The first light-hole miniband of a GaAs/AlGaAs superlattice with four layers in 19 nm

At zero in-plane momentum, a light hole's envelope u(z) has H = −(d/dz) p (d/dz) + V, with p = (38.1/m) meV nm² for a relative mass m. These model layers repeat without end:

layer | material | d (nm) | V (meV) | m
1 | Al0.3Ga0.7As | 2 | 150 | 0.12
2 | GaAs | 7 | 0 | 0.09
3 | Al0.3Ga0.7As | 3 | 150 | 0.12
4 | GaAs | 7 | 0 | 0.09

Enclose miniband 1 for all Bloch vectors, in meV.

All bounds are rounded outwards (lower ones down, upper ones up). Widths, gaps and percentages come from the printed bounds.

A free (Neumann) cut lets u jump, so it can only lower the levels. A hard (Dirichlet) one forces u = 0, and can only raise them. Neither leaves any dependence on the Bloch vector. Cutting all four interfaces leaves boxes with levels V + p(jπ/d)², from j = 0 if free and j = 1 if hard. Here p ≈ 317.5, 423.3, 317.5, 423.3 and pπ²/d² ≈ 783, 85.3, 348, 85.3. Rounded outwards, the free levels start 0, 0 and the hard ones 86, 86.

Cutting through the middles of layers 1 and 3 leaves two wells.

between layers | lowest free levels ≥ | lowest hard levels ≤
1 and 3 | 26.3, 109.9 | 45.1, 182.1
3 and 1 | 26.3, 109.9 | 45.1, 182.1

Sorted, these put miniband 1 in [26.3, 45.1] and miniband 2 above 26.3, which doesn't separate them.

Each level is certified by a count. A layer's solution with end values u and w gives ⟨H − E⟩ = a(u² + w²) − 2buw, where q = √(|E − V|/p), a = pq cot qd and b = pq/sin qd (hyperbolic if E < V). Adding these forms gives an exact Schur complement, a cyclic matrix in which neighbouring interfaces couple by −b (the last by +b if u is antiperiodic). So the levels below E number Σ ⌊qd/π⌋, over layers with E > V, plus that matrix's negative pivots (Wittrick–Williams).

By Floquet theory the bottom of miniband 1 is the first periodic level. At E = 26.3, with p and q unrounded in the later columns:

layer | E − V | q | qd | a | b
1 | −123.7 | 0.6242 | 1.248 | 233.75 | 123.95
2 | 26.3 | 0.2493 | 1.745 | −18.54 | 107.13
3 | −123.7 | 0.6242 | 1.873 | 207.77 | 62.41
4 | 26.3 | 0.2493 | 1.745 | −18.54 | 107.13

From the interface before layer 1, the diagonal is 215.21, 215.21, 189.23, 189.23 and the corner entry −107.13. These rounded entries have pivots 215, 144, 109, 2.1, of the same signs as the exact ones, so the count is 0 + 0 = 0 and the bottom is above 26.3.

The top of miniband 1 is the first antiperiodic level. At E = 31.5:

layer | E − V | q | qd | a | b
1 | −118.5 | 0.6109 | 1.222 | 230.86 | 125.19
2 | 31.5 | 0.2728 | 1.909 | −40.68 | 122.43
3 | −118.5 | 0.6109 | 1.833 | 204.16 | 63.69
4 | 31.5 | 0.2728 | 1.909 | −40.68 | 122.43

From the interface before layer 1, the diagonal is 190.18, 190.18, 163.48, 163.48 and the corner entry 122.43. These rounded entries have pivots 190, 108, 24.4, −7.4, of the same signs as the exact ones, so the count is 0 + 1 = 1 and the top is below 31.5.

Bisecting on the same count gives the levels for each choice of cut:

cut at | bottom ≥ | top ≤ | excess over the last row's width | time
every interface | 0 | 86 | 1600% | –
every barrier | 26.3 | 45.1 | 272% | 0.1 s
middle of layer 1 only | 26.3 | 36.7 | 106% | 76 ms on average
middle of layer 2 only | 25.95 | 33.92 | 58% | –
middle of layer 3 only | 26.35 | 31.41 | none to these digits | –
middle of layer 4 only | 25.95 | 33.92 | 58% | –
no cut | 26.35 | 31.41 | – | 56 ms

With no cut, the bottom is also at most 26.36 and the top at least 31.40, so the width lies in [5.04, 5.06]. Miniband 2 starts in [36.66, 36.67], so the gap above lies in [5.25, 5.27].